Moment hierarchy for the transverse-field Ising antiferromagnet on the J₁–J₂ Lieb lattice, J = (1, 0.2), h = 1.2

Spins 1/2 with Pauli matrices X, Y, Z sit on the infinite J₁–J₂ Lieb lattice. Its 2D cell has three sites (A1, A2, B), and B(0,1) is B shifted by (0,1) cells. Each cell's eight bonds form two symmetry classes:
class 1, J₁ = 1: A1–B, A1–B(0,1), A2–B, A2–B(1,0) (first neighbours, making a connected net)
class 2, J₂ = 0.2: A1–A2, A1–A2(−1,0), A1–A2(0,1), A1–A2(−1,1) (second neighbours, making a connected net)
H = Σ J ZᵢZⱼ − h Σ Xᵢ counts each bond once, with h = 1.2. Bound the ground-state energy per site, e.

Bounds and proved ranges are rounded outwards (lower ends down, upper ends up). Gaps and percentages come from the printed numbers.

Let z₁, z₂ be the means of ⟨ZZ⟩ over each class and x(A), x(B) those of ⟨X⟩ over each letter's sites. Then e = (4/3)z₁ + (4/15)z₂ − 0.8 x(A) − 0.4 x(B). Squares give a first bound. Products are symmetrized, so that anticommuting strings cancel, and a string outside H is bounded by ±1.
Call A1 site 0 and B, B(0,1), A2, A2(−1,0), A2(0,1), A2(−1,1) sites 1 to 6, with T₁ = Z₀Z₁+Z₀Z₂, T₂ = Z₀Z₃+Z₀Z₄+Z₀Z₅+Z₀Z₆ and T₃ = X₀. For V = −1.18 − 0.31 T₁ + T₃,
  0 ≤ V² = 1.3924 + 0.7316 T₁ − 2.36 T₃ + 0.0961 T₁² − 0.62 T₁T₃ + T₃².
On average T₁ = 2z₁, T₃ = x(A), T₁² ≤ 4, T₁T₃ = 0 and T₃² = 1, so 1.4632 z₁ − 2.36 x(A) ≥ −2.7768.
Call B site 0 and A1, A2, A1(0,−1), A2(−1,0) sites 1 to 4, with T₁ = Z₀Z₁+Z₀Z₂+Z₀Z₃+Z₀Z₄ and T₂ = X₀. For V = −1.69 − 0.52 T₁ + T₂,
  0 ≤ V² = 2.8561 + 1.7576 T₁ − 3.38 T₂ + 0.2704 T₁² − 1.04 T₁T₂ + T₂².
On average T₁ = 4z₁, T₂ = x(B), T₁² ≤ 8 + 8z₂, T₁T₂ = 0 and T₂² = 1, so 7.0304 z₁ + 2.1632 z₂ − 3.38 x(B) ≥ −6.0193.
Multiplying by 20/59 and 0.1183 and adding gives e ≥ −1.65338 + R, with the remainder R = 0.00564 z₁ + 0.01077 z₂ − 0.00015 x(B) (rounded away from zero). Since z₁ ≥ −1, z₂ ≥ −1 and x(B) ≤ 1, R ≥ −0.01656. So e ≥ −1.6700.

Any state bounds e from above. These repeat a unit along the given cell vectors, perhaps with commuting or disjoint gates on top, so that interval arithmetic can evaluate them on the infinite lattice.
optimized unit | repeated by | e ≤
three unentangled spins | (1,0) (0,1) | −1.4569
three spins with 8 commuting gates exp(−iθSᶻSᶻ), one a bond, in local axes | (1,0) (0,1) | −1.4744
one 15-site cluster | (2,−1) (1,2) | −1.4711
one 12-site cluster joined by three 4-site gates | (2,0) (1,−2) | −1.4785

The matrix ⟨P†Q⟩ over any list of operators is positive semidefinite in every state. A ground state averaged over symmetries keeps its energy, so entries can be equated under translations and 8 point operations, and many vanish or coincide by spin symmetries and time reversal. Optimizing over the remaining entries, or moments, is a semidefinite program, whose dual certificate is verified in interval arithmetic. Lists are centred on A1 and B, with 1 included, and reach is the sum of an operator's sites' distances from the centre, in bonds. For example, with A1, B, A2, B(0,1) as sites 0 to 3, the matrix's real part includes
P \ Q | Z₀ | Z₁ | Z₂ | Z₃ | iY₀
Z₀ | 1 | z₁ | z₂ | z₁ | x(A)
Z₁ | z₁ | 1 | z₁ | ⟨Z₁Z₃⟩ | 0
Z₂ | z₂ | z₁ | 1 | ⟨Z₂Z₃⟩ | 0
Z₃ | z₁ | ⟨Z₁Z₃⟩ | ⟨Z₂Z₃⟩ | 1 | 0
iY₀ | x(A) | 0 | 0 | 0 | 1

rung | operators added (how many at each centre) | moments | e ≥ | relative gap to −1.4785 | uncertified z₁, z₂, x(A), x(B) | seconds
1 | X, Y, Z to reach 1 (21+15); H's own bond strings to reach 1 (6+4) | 32 | −1.5476 | 4.7% | −0.59, 0.32, 0.76, 0.60 | <0.1
2 | X, Y, Z to reach 2 (57+51); H's own bond strings to reach 2 (10+8) | 101 | −1.5206 | 2.8% | −0.60, 0.37, 0.74, 0.55 | <0.1
3 | other Pauli strings on bonds to reach 2 (80+64) | 357 | −1.4940 | 1.0% | −0.58, 0.37, 0.76, 0.54 | 0.3
4 | products of spins two steps apart to reach 2 (207+126) | 1390 | −1.4889 | 0.70% | −0.57, 0.37, 0.76, 0.54 | 2
5 | X, Y, Z to reach 3 (111+99); H's own bond strings to reach 4 (36+32); three-spin products to reach 2 (405+162) | 4351 | −1.4844 | 0.40% | −0.58, 0.39, 0.75, 0.52 | 52
Three-spin products live on connected triples.

Starting from rung 4's −1.4889, each group of operators is either dropped or extended by one shell, and the extensions' gains were used to choose rung 5:
operators | e ≥ if dropped | next reach (how many) | moments | e ≥ if extended
X, Y, Z | −1.4907 | 3 (111+99) | 1971 | −1.4864
H's own bond strings | −1.4907 | 3 (28+20) | 1593 | −1.4886
other Pauli strings on bonds | −1.4980 | 3 (224+160) | 2726 | −1.4870
products of spins two steps apart | −1.4940 | 3 (351+342) | 2880 | −1.4873
three-spin products | absent | 2 (405+162) | 1662 | −1.4875
Dropping other Pauli strings on bonds costs most, 0.0091 or 88% of that rung's gap. Of the extensions that were run, that of X, Y, Z gains most, 0.0025 or 24% of that rung's gap.

Rung 5 raises the −1.6700 worked out above to −1.4844, with a separate certificate that isn't printed. So −1.4844 ≤ e ≤ −1.4785, which is 0.0216 to 0.0275 below the unentangled state's −1.4569. Diagonalizing 12 sites with periods (2,0) (0,2) gives an uncertified −1.4895, which the lower bound rules out for the infinite lattice. Minimizing and maximizing a mean under rung 4 and e ≤ −1.4785 bounds it too.
symmetry-averaged mean | rung 5, uncertified | best trial state | proved range
z₁ | −0.582 | −0.600 | −0.696 to −0.438
z₂ | 0.388 | 0.417 | 0.185 to 0.547
x(A) | 0.753 | 0.740 | not run
x(B) | 0.521 | 0.494 | 0.373 to 0.697
ZZ on A1–A1(1,0) (2 steps) | 0.378 | not run | 0.110 to 0.555
ZZ on A1–A1(0,1) (2 steps) | 0.425 | not run | 0.257 to 0.581
ZZ on A1–B(0,−1) (3 steps) | −0.519 | not run | −0.681 to −0.306
ZZ on A1–A2(1,0) (3 steps) | 0.385 | not run | not run
ZZ on A1–A1(2,0) (4 steps) | 0.395 | not run | not run

At other values of h, rung 4 and a state with commuting gates, its repeating unit and angles chosen afresh for each row, give these bounds, beside the rung's uncertified means:
h | e ≥ | e ≤ | relative gap | z₁ | z₂ | x(A) | x(B) | ZZ on A1–A1(1,0)
0.45 | −1.1297 | −1.1294 | 0.027% | −0.93 | 0.88 | 0.35 | 0.13 | 0.88
0.7 | −1.2155 | −1.2139 | 0.13% | −0.84 | 0.74 | 0.50 | 0.23 | 0.74
0.95 | −1.3350 | −1.3294 | 0.42% | −0.73 | 0.57 | 0.64 | 0.36 | 0.57
1.45 | −1.6768 | −1.6503 | 1.6% | −0.41 | 0.19 | 0.86 | 0.72 | 0.15
1.7 | −1.8893 | −1.8676 | 1.2% | −0.31 | 0.09 | 0.91 | 0.82 | 0.05
2.2 | −2.3457 | −2.3348 | 0.47% | −0.22 | 0.03 | 0.95 | 0.90 | 0.01